The spatial extent of NH₂CHCHCHCHNH₂ from energy bounds alone

C₄H₈N₂ is the planar all-trans zigzag NH₂–CH–CH–CH–CH–NH₂, numbered 1 to 6 in that order. Its chain bonds lie in the yz plane at ±30° to +y, with the even atoms towards +z, and all its angles are 120°. Its bonds, and their symmetric copies, are N1–C2 = 1.39, C2–C3 = 1.36, C3–C4 = 1.46, N–H = 1.01 and C–H = 1.09 Å. Ĥ is the Coulomb Hamiltonian of 8 π electrons (38 more are frozen) in 6 orbitals: π₁² π₂² π₃² π₄² of Hartree–Fock (RHF) in cc-pVDZ, and the 2 virtual π combinations closest to the STO-3G space. Its rounded integrals define a finite-basis problem, not the continuum one. Energies are in mEh, with totals counted from E(RHF) = −264.989 Eh. The Fock levels are π₁ −489 (23% each on N1 and N6), π₂ −468 (34% each on N1 and N6), π₃ −351 (26% each on C3 and C4), π₄ −220, π₅ 270 (32% each on C2 and C5) and π₆ 415 (30% each on C3 and C4). Percentages are uncertified weights of orbitals on atoms and, below, of vectors in excitations i → a of the RHF determinant (only the largest are listed).

ψ is the lowest of 57 ¹Ag states (in C₂h), and A is the spatial extent, Σr² over the 8 active electrons, about the centre of nuclear charge (in a₀²). Operators are projected on these states. Enclose ⟨A⟩ in ψ from the concavity of the lowest energy of Ĥ + λA, using a sharp floor under the second level and these trial states, found anew at each λ in fixed orbitals: Ritz vectors in the Hartree–Fock determinant's Krylov spaces. Bounds are rounded outwards. Widths are taken from the printed bounds; other table entries, intermediate steps and diagnostics use unrounded values.

As exceptions, the worked example's bounds on ⟨A⟩, its δ, each λ* and ratios quoted in the text come from the printed numbers. The Ritz bound U is rounded up, and Temple's L down.

Shell by shell, RHF gives 2×22.810 (π₁) + 2×29.148 (π₂) + 2×19.280 (π₃) + 2×17.848 (π₄) ≈ 178.17. A's spectrum lies between A₋ = 80 and A₊ = 204. With ψ as a trial state, the lowest ¹Ag level of Ĥ + λ(A − 178) obeys E₀(λ) ≤ E₀(0) + λ(⟨A⟩ − 178). So ⟨A⟩ is enclosed by a Ritz bound U ≥ E₀(0) and Temple's L = E − σ²/(β − E) ≤ E₀(±λ), where E and σ are a trial state's mean energy and spread. β is the second level (at λ = 0, 24% π₄ → π₆) rounded down, and is proved by an untimed Cholesky factorization after lifting the lowest state. λ is in mEh per a₀².

Krylov 4 (4 functions) has U = −47.666. At λ = 2, L = −47.9937 − 14.624²/(273 + 47.9937) ≈ −48.660, so ⟨A⟩ ≥ 178 + (−48.660 + 47.666)/2 ≈ 177.5. At λ = −2, L = −50.1930 − 20.044²/(276 + 50.1930) ≈ −51.425, so ⟨A⟩ ≤ 178 + (−47.666 + 51.425)/2 ≈ 179.9.
λ | E | σ | β | L | ⟨A⟩
−10 | −81.973 | 32.6 | 253 | −85.138 | ≤ 181.8
−5 | −58.508 | 24.9 | 271 | −60.394 | ≤ 180.6
−2 | −50.193 | 20.0 | 276 | −51.425 | ≤ 179.9
−1 | −48.598 | 18.3 | 277 | −49.624 | ≤ 180.0
−0.5 | −48.046 | 17.4 | 277 | −48.979 | ≤ 180.7
0 | −47.666 | 16.6 | 277 | −48.515 | –
0.5 | −47.464 | 15.9 | 276 | −48.243 | ≥ 176.8
1 | −47.447 | 15.3 | 276 | −48.168 | ≥ 177.4
2 | −47.994 | 14.6 | 273 | −48.660 | ≥ 177.5
5 | −54.923 | 18.3 | 257 | −56.001 | ≥ 176.3
10 | −89.958 | 33.4 | 190 | −93.935 | ≥ 173.3

Summed over excited states, the uncertified curvature −E₀″(0) is χ = 2×12.0²/423 (59% π₃ → π₅) + 2×3.14²/549 (40% π₄ → π₆) + … ≈ 0.723. If the uncertainty δ = U − L(0) = 0.849 and χ stayed constant, ±λ would give a width of 2δ/λ + χλ, which is least, 2.2, at λ* = √(1.698/0.723) ≈ 1.5. Of the actual 2.4, rounding aside, about 61% comes from curvature, 28% from the errors of L and the rest from the error of U. Upper bounds E cannot replace L: doing so at λ = ±0.05 would claim [178.566, 178.602], and miss the true 178.632.

For each trial space, trying round λ in a range set by λ*, the excitation gap and A's spread, and with the width in units of 0.459, the distance from RHF's 178.173 to the uncertified true 178.632:
trial | dimension | ms each | δ | λ* | best λ tried | lower | upper | width
RHF | 1 | <0.1 | 130 | 19 | ±10 | 148 | 201 | 120
Krylov 2 | 2 | <0.1 | 16 | 6.7 | ±5 | 173 | 186 | 28
Krylov 4 | 4 | 0.1 | 0.85 | 1.5 | ±2 | 177.5 | 179.9 | 5.2
Krylov 6 | 6 | 0.2 | 0.059 | 0.40 | ±0.5 | 178.33 | 178.94 | 1.3
Krylov 8 | 8 | 0.3 | 0.0052 | 0.12 | ±0.1 | 178.54 | 178.72 | 0.39

From Krylov 4 to Krylov 8, δ shrinks 160-fold and the width 13-fold. The RHF value, 178.173, is first excluded by Krylov 6, and Krylov 8 proves that correlation in this space raises ⟨A⟩ by 0.36 to 0.55 a₀². Of the uncertified shift, 0.46, changes of occupation (chiefly π₁ −0.018, π₃ −0.029, π₄ −0.074, π₅ +0.082 and π₆ +0.050) supply −1.00. The other 1.46 is off-diagonal, A_pq times the density matrix, with its largest terms from π₁–π₃ (2×12.9×0.0215 ≈ 0.55), π₂–π₄ (2×10.5×0.0263 ≈ 0.55) and π₃–π₅ (2×7.45×0.0200 ≈ 0.30).

Varying C3–C4, with new orbitals but λ kept near its best value above, Krylov 8 gives:
C3–C4 | RHF value | β − U | δ | λ | lower | upper
1.30 Å | 170.15 | 307 | 0.018 | ±0.2 | 170.33 | 170.65
1.46 Å | 178.17 | 325 | 0.0052 | ±0.1 | 178.54 | 178.72
1.60 Å | 185.47 | 344 | 0.0019 | ±0.05 | 185.98 | 186.10
1.80 Å | 196.41 | 370 | 0.00099 | ±0.05 | 197.078 | 197.163

So ⟨A⟩ rises at each step from 1.30 Å to 1.80 Å.